Four polarized electrons on a sphere around a monopole

Four polarized electrons move on a continuous sphere of radius R = 3 bohr, pierced evenly by eight flux quanta (all Landau levels, no Zeeman term). In units of R and ħ²/mR², and with kinetic momenta π, H = Σ½πᵢ² + ΣV over six pairs, with V = 3/r along the chord r. E is the lowest level with L = 0.

Bounds are rounded outwards (lower ones down, upper ones up). Gaps come from the printed numbers.

Shells l = 4, 5, 6, 7, … have energies 2, 7, 13, 20, … This symmetry first occurs in the configuration (4)⁴, and has 1, 1, 4, 1, 2, 4, 1, … multiplets at kinetic energies 8, 13, 18, 19, 23, 24, 26, … So r ≤ 2 gives E ≥ 8 + 6 × 1.5 = 17.

In Legendre polynomials 1/r = ΣPₖ and r = 4/3 − (4/5)P₁ − (4/21)P₂ − (4/45)P₃ − (4/77)P₄ − … By exchange symmetry and angular momentum J, that state and the first of some other symmetries have these numbers of pairs.
pair | J | ⟨1/r⟩ = ⟨P₀⟩ + ⟨P₁⟩ + … | ⟨r⟩ | L = 0 | L = 3 | L = 5 | L = 7
(4)², antisymmetric | 1 | 1 − 19/25 + 119/275 − 49/275 + 7/143 + … = 228/425 | 3024/1615 | 11/15 | 5/6 | 8/15 | 1/10
(4)², antisymmetric | 3 | 1 − 14/25 + 334/3025 + 191/3025 − 73/1573 + … ≈ 0.57654 | 1.7568 | 1372/495 | 47/33 | 322/165 | 628/495
(4)², antisymmetric | 5 | 1 − 1/5 − 133/605 + 49/605 + 581/20449 + … ≈ 0.67882 | 1.5269 | 5/9 | 13/6 | 47/39 | 529/234
(4)², antisymmetric | 7 | 1 + 8/25 − 392/3025 − 392/3025 − 784/20449 + … ≈ 1.0171 | 1.1157 | 64/33 | 52/33 | 991/429 | 339/143
For L = 0, first order is 8 + 3 × (0.3934 + 1.5980 + 0.3771 + 1.9726), so E ≤ 21.024. Bazley's V ≥ Π(ΠV⁻¹Π)⁻¹Π, with Π projecting on this configuration, puts 1/⟨r⟩ for ⟨1/r⟩, giving 8 + 3 × (0.3916 + 1.5777 + 0.3638 + 1.7383) ≈ 20.214, but the untouched levels start at 13, so only that much is proved.

Projecting V + c on all products under a kinetic cut leaves the others above cut − 6c. For example 1/(V + 1.7) ≈ 0.244 − 0.0967P₁ − 0.0433P₂ − 0.0241P₃ − … Against Rayleigh–Ritz there, relative to the Coulomb shift 12.8:
cut | multiplets | c | lower | upper | gap | time
18 | 2 | 0 | 18.000 | 20.847 | 22% | 90 ms
24 | 9 | 0.5 | 20.695 | 20.781 | 0.67% | 0.27 s
31 | 23 | 1.7 | 20.735 | 20.766 | 0.24% | 1.5 s
At the last cut c = 0 would give 20.727. Altogether 20.735 ≤ E ≤ 20.766. In the trial state's main configurations, the projected (and trial) state has weight 0.970 (0.966) in (4)⁴, 0.025 (0.027) in (4)³(5), 0.004 (0.005) in (4)²(5)² and 0.001 (0.001) in (4)³(6), and its pairs average P₁ ≈ −0.271 (−0.271), P₂ ≈ −0.013 (−0.016) and P₃ ≈ −0.008 (−0.008).

The same method encloses those other symmetries' lowest levels.
symmetry | first in | first order | lowest level | against E
L = 3 | (4)⁴ | 8 + 3 × (0.4471 + 0.8211 + 1.4708 + 1.6027) ≈ 21.025 | [20.800, 20.842] | 0.034 to 0.107 above
L = 5 | (4)⁴ | 8 + 3 × (0.2861 + 1.1251 + 0.8181 + 2.3495) ≈ 21.736 | [21.291, 21.338] | 0.525 to 0.603 above
L = 7 | (4)⁴ | 8 + 3 × (0.0536 + 0.7314 + 1.5346 + 2.4112) ≈ 22.192 | [21.720, 21.761] | 0.954 to 1.026 above